Bounds from concavity in the spinless t–V model on the chain of linked squares at n = 3/8

Spinless fermions move on an infinite one-dimensional lattice with sites A, B, C and D in each cell. Each cell's bonds, with the far end's cell offset in brackets, are of two types:
  α (in squares): A–B, A–C, B–D, C–D
  β (links): D–A(1)
Coordination numbers are 3 for A and D, and 2 for B and C.

  H = Σ_bonds [−t T_ij + V n_i n_j],

with T_ij = c†_i c_j + h.c. and n_i = c†_i c_i. Here t = 1 and V = −1. There are n = 3/8 fermions per site, or 3/2 per cell, and e is the ground-state energy per site. What do energy bounds at other values of V prove about w = ⟨∂H/∂V⟩ per site, in any ground state at V = −1?

Bounds on e and w are rounded outwards (lower ones down, upper ones up), and a tiny safety margin can shift even round values. Gaps come from the printed numbers.

Here w = ⟨n_i n_j on α bonds⟩ + 0.25⟨n_i n_j on β bonds⟩, averaged over equivalent terms. The ground state at V = −1 is a trial state at any other V, so e(V) ≤ e(−1) + (V + 1)w. A lower bound at a larger V therefore limits w from below, and one at a smaller V from above.

Lower bounds come from Anderson's argument. In a symmetry-averaged state equivalent terms have equal means, so one cell of H − μ Σ n_i has the same mean as any cluster operator h with the same total coefficient for each type of term. That mean is at least the lowest level of h over all particle numbers. The equivalent sites are A ~ D and B ~ C. The coefficients are optimized on the sites D0 A1 B1 C1 D1 A2, and then on A0 B0 C0 D0 A1 B1 C1 D1 A2 B2 C2 D2 A3, in 3 s a point. Sites are named by position, so B1 is site B of cell 1. Upper bounds are from matrix-product states of bond dimension up to 56. The gap between the two is given relative to the energy that the upper bound gains over uncorrelated sites, filled at random.

At V = −1, with sites numbered from 1 as listed, the coefficients on six sites, at μ = −1.18, round to
  h = −4(T_23 + T_24 + T_35 + T_45)/4 − (T_12 + T_56)/2 − 4(n_2 n_3 + n_2 n_4 + n_3 n_5 + n_4 n_5)/4 − (n_1 n_2 + n_5 n_6)/2 + 0.38(n_1 + n_6)/2 + 1.98(n_2 + n_5)/2 + 2.36(n_3 + n_4)/2.
With 0, 1, 2, … fermions the lowest levels are about 0.00, −1.03, −1.263, −1.264, −1.264, −1.229, −0.28. The proved minimum gives e ≥ [−1.2640 − 1.18 × 1.5]/4 = −0.7585. A separate certificate, not shown, has less rounded coefficients, and its own minimum over all particle numbers gives −0.7584.

At V = −2, the coefficients on six sites, at μ = −2.5, round to
  h = −4(T_23 + T_24 + T_35 + T_45)/4 − (T_12 + T_56)/2 − 8(n_2 n_3 + n_2 n_4 + n_3 n_5 + n_4 n_5)/4 − 2(n_1 n_2 + n_5 n_6)/2 + 0.97(n_1 + n_6)/2 + 4.03(n_2 + n_5)/2 + 5(n_3 + n_4)/2.
The levels are about 0.000, −0.038, 0.05, 0.23, 0.16, −0.047, 0.000. The proved minimum gives e ≥ [−0.0466 − 2.5 × 1.5]/4 ≥ −0.9492. A separate certificate with less rounded coefficients gives −0.9479.

The table's other lower bounds, including all those on 13 sites, come from separate certificates that are not shown. Unless stated otherwise, what follows uses the better lower bound in each row.
V | lower bound, 6 sites | lower bound, 13 sites | upper bound | uncorrelated sites | gap
−4 | −1.8751 | −1.8751 | – | – | –
−3 | −1.4063 | −1.4063 | – | – | –
−2 | −0.9479 | −0.9424 | −0.9024 | −0.3516 | 7.3%
−1.5 | −0.8354 | −0.8220 | – | – | –
−1 | −0.7584 | −0.7418 | −0.7326 | −0.1758 | 1.7%
−0.75 | −0.7253 | −0.7090 | – | – | –
−0.5 | −0.6952 | −0.6787 | −0.6708 | −0.0879 | 1.4%
−0.25 | −0.6671 | −0.6497 | – | – | –
0 | −0.6404 | −0.6218 | – | – | –

The chords from V = −1 are:
  to −4: w ≤ (−0.7326 + 1.8751)/3 ≤ 0.381
  to −3: w ≤ (−0.7326 + 1.4063)/2 ≤ 0.337
  to −2: w ≤ (−0.7326 + 0.9424) ≤ 0.210
  to −1.5: w ≤ (−0.7326 + 0.8220)/0.5 ≤ 0.179
  to −0.75: w ≥ (−0.7090 + 0.7326)/0.25 ≥ 0.094
  to −0.5: w ≥ (−0.6787 + 0.7326)/0.5 ≥ 0.107
  to −0.25: w ≥ (−0.6497 + 0.7326)/0.75 ≥ 0.110
  to 0: w ≥ (−0.6218 + 0.7326) ≥ 0.110
So 0.110 ≤ w ≤ 0.179, from V = 0 and −1.5. The trial state has 0.128 (uncertified). With six sites the range is 0.092 to 0.206. The short chord to −0.75 is not the best, and over so small a step the gap 0.0092 amounts to 0.037 in w.

At V = −2 the best chords go to −1.5 and −4: w ≥ (−0.8220 + 0.9024)/0.5 ≥ 0.160 and w ≤ (−0.9024 + 1.8751)/2 ≤ 0.487, against 0.226 in the trial state.
At V = −0.5 the best chords go to 0 and −1: w ≥ (−0.6218 + 0.6708)/0.5 ≥ 0.098 and w ≤ (−0.6708 + 0.7418)/0.5 ≤ 0.142, against 0.121 in the trial state.
Thus w falls by at least 0.018 from V = −2 to −0.5. Concavity also fills in the table: e(−0.875) is at least the average of −0.7418 and −0.7090, so at least −0.7254, and at most −0.7326 + 0.125 × (0.179) ≤ −0.7102.